The saturation field of the Hubbard model on the ruby lattice

Spin-½ electrons move on an infinite two-dimensional lattice with sites A, B, C, D, E and F in each cell. Each cell's bonds, with the far end's cell offset in brackets, are of two types:
  α: A–B, A–F, B–C, C–D, D–E, E–F
  β: A–C(1,0), F–D(1,0), A–E(0,1), B–D(0,1), E–C(1,−1), F–B(1,−1)
Each site has four bonds.

  H = −Σ_bonds t T_ij + Σ_sites U d_i,

with T_ij = Σ_σ (c†_iσ c_jσ + h.c.), n_i = n_i↑ + n_i↓ and d_i = n_i↑ n_i↓. Here t = 1 and U = 4. There is n = 1 electron per site. A field adds −ω times the total Sᶻ. What is the least ω = ω_c at which the state with all spins up is a ground state?

Bounds are rounded outwards (lower ones down, upper ones up), and Lanczos's values of Δ up; a tiny safety margin can shift even round values. Percentages come from the printed bounds.

A lower bound on ω_c. The polarized state cannot hop, and is an eigenstate of H with energy 0 per site. If one flipped spin changes H by Δ, a dilute gas of them wins for ω < −Δ. Apply −2 S⁻_A + 3 S⁻_B − 2 S⁻_C + 2 S⁻_D − 3 S⁻_E + 2 S⁻_F, summed over the cells R with phase exp(ik·R) at k = (0, π). Lanczos's recursion from this state has the diagonal elements 0, 4, 13804/3453, ≈4.0140, ≈3.9580 and squared couplings 232/17, 6906/493, ≈11.702, ≈12.725. Numbers marked ≈ are rounded from exact fractions, which the later steps use. Two vectors give Δ = 2 − √(4 + 232/17) ≤ −2.2008, and further ones −2.8446, −3.0574 and −3.1502.
A larger basis has every configuration, up to translation, that H reaches in a few steps from a flip within one site. With 150 of them, the lowest Δ is about −2.833 at k = (0, 0), −2.990 at (0, π/2), −3.100 at (0, π), −3.032 at (π/3, −π/3), −3.162 at (2π/3, −2π/3), −3.049 at (2π/3, 2π/3) and −3.128 at (π, π/2). At k = (2π/3, −2π/3) the proved bounds are:
steps | configurations | ω_c is at least
1 | 30 | 2.3000
2 | 78 | 2.9762
3 | 150 | 3.1618
4 | 246 | 3.2430
6 | 510 | 3.2914
8 | 870 | 3.3017
The flip can also fall apart. A hole at k = (2π/3, −2π/3) changes H by at most −2.9999, and a distant down electron at k = (0, 0) by at most 0.0000, so ω_c ≥ 2.9999, which is no better.

An upper bound. Spread the terms of one cell of H − ωSᶻ − μ Σ n_i over equivalent places in a cluster operator h, or in several (I, II, …). The whole is then a positive sum of symmetric copies of these, so if all spins up is lowest in each, it is an exact ground state. The table has the least ω for which this was proved, with each type of term's total shared equally and with the shares optimized. In equal sharing, each of several clusters counts once for every symmetric copy that it has per cell. All sites are equivalent. Sites are named by position, so B10 is site B of cell (1,0).
row | sites | bonds | equal weights | optimized | excess over 3.3017 | seconds
(a) | A00 E01; A00 B00 | 1β; 1α | 6.247 | 6.247 | 89% | <0.1
(b) | A00 B00 D01 | 1α 1β | 6.308 | 5.657 | 71% | <0.1
(c) | A00 B00 D01 E01 | 2α 2β | 5.372 | 5.372 | 63% | <0.1
(d) | A00 B00 E01 C10 | 1α 3β | 6.854 | 4.522 | 37% | 0.2
(e) | A00 B00 D01 E01 C10 | 2α 4β | 5.231 | 4.334 | 31% | 0.3
(f) | A00 B00 F00 E01 C10 | 2α 3β | 6.207 | 4.248 | 29% | 0.3
(g) | A01 F01 E02 B10 C11 D11 | 2α 6β | 5.796 | 4.182 | 27% | 0.6
(h) | A00 B00 F00 D01 E01 C10 | 3α 4β | 5.462 | 4.130 | 25% | 0.9
(i) | A00 B00 F00 D01 E01 C10 D10 | 4α 5β | 4.987 | 4.031 | 22% | 2
(j) | A00 B00 F00 D01 E01 F01 C10 | 4α 4β | 5.791 | 4.027 | 22% | 2

Row (a), with sites numbered from 1 as listed, has bonds β 12 in I and α 12 in II. At ω = 6.25 and μ = 0.879, take
  h on I = −6 T_12 + 12(d_1 + d_2)/2 − 2.637(n_1 + n_2)/2 − 18.75(Sᶻ_1 + Sᶻ_2)/2.
  h on II = −6 T_12 + 12(d_1 + d_2)/2 − 2.637(n_1 + n_2)/2 − 18.75(Sᶻ_1 + Sᶻ_2)/2.
All spins up has −12.012 and −12.012. With Sᶻ lower by ½, 1, 3/2, … the lowest levels exceed that by about 0.006, 0.006, 9.38, 18.75 on I; 0.006, 0.006, 9.38, 18.75 on II. So ω_c ≤ 6.25. The table's 6.247 has a separate certificate, not shown, with less rounded coefficients.

Row (b) has bonds α 12, β 23. At ω = 5.66 and μ = 1.516, take
  h = −6 T_12 − 6 T_23 + 3.514 d_1 + 16.969 d_2 + 3.517 d_3 − 0.789 n_1 − 7.516 n_2 − 0.791 n_3 − 8.492 Sᶻ_1 − 16.977 Sᶻ_2 − 8.491 Sᶻ_3.
All spins up has −26.076. The levels exceed that by about 0.42, 0.006, 3.97, 7.96, 23.17, 33.96. So ω_c ≤ 5.66. The table's 5.657 has a separate certificate.

Row (g) has bonds α 12 56, β 13 15 24 26 35 46. At ω = 4.19 and μ = 1.775, take
  h = −6(T_12 + T_56)/2 − 3.773(T_13 + T_24 + T_35 + T_46)/4 − 2.227(T_15 + T_26)/2 + 22.412(d_1 + d_2 + d_5 + d_6)/4 + 1.588(d_3 + d_4)/2 − 10.306(n_1 + n_2 + n_5 + n_6)/4 − 0.344(n_3 + n_4)/2 − 22.149(Sᶻ_1 + Sᶻ_2 + Sᶻ_5 + Sᶻ_6)/4 − 2.991(Sᶻ_3 + Sᶻ_4)/2.
All spins up has −23.22. The levels exceed that by about 0.18, 0.008, 0.16, 0.77, 1.10, 2.51, 4.47, 5.82, 10.75, 14.44, 20.83, 25.14. So ω_c ≤ 4.19. The table's 4.182 has a separate certificate.

Row (h) has bonds α 12 13 45, β 15 16 24 56. At ω = 4.14 and μ = 1.725, take
  h = −2.644 T_12 − 2.543 T_13 − 0.813 T_45 − 2.089 T_15 − 2.027 T_16 − 0.07 T_24 − 1.814 T_56 + 12.24 d_1 + 2.236 d_2 + 1.967 d_3 − 0.224 d_4 + 4.749 d_5 + 3.032 d_6 − 5.438 n_1 − 1.292 n_2 − 1.169 n_3 − 0.051 n_4 − 1.664 n_5 − 0.736 n_6 − 9.699 Sᶻ_1 − 3.322 Sᶻ_2 − 3.143 Sᶻ_3 − 1.123 Sᶻ_4 − 4.309 Sᶻ_5 − 3.244 Sᶻ_6.
All spins up has −22.77. The levels exceed that by about 0.005, 0.01, 0.01, 0.30, 1.41, 2.38, 4.33, 5.24, 8.24, 11.12, 20.47, 24.84. So ω_c ≤ 4.14. The table's 4.130 has a separate certificate.

Row (j) is best, and equal weights reach only 4.987. Result: 3.3017 ≤ ω_c ≤ 4.027. So no larger complex can lie more than 0.7253 per flip below the best of the trial states. The upper bound comes from row (j), by a separate certificate that is not shown.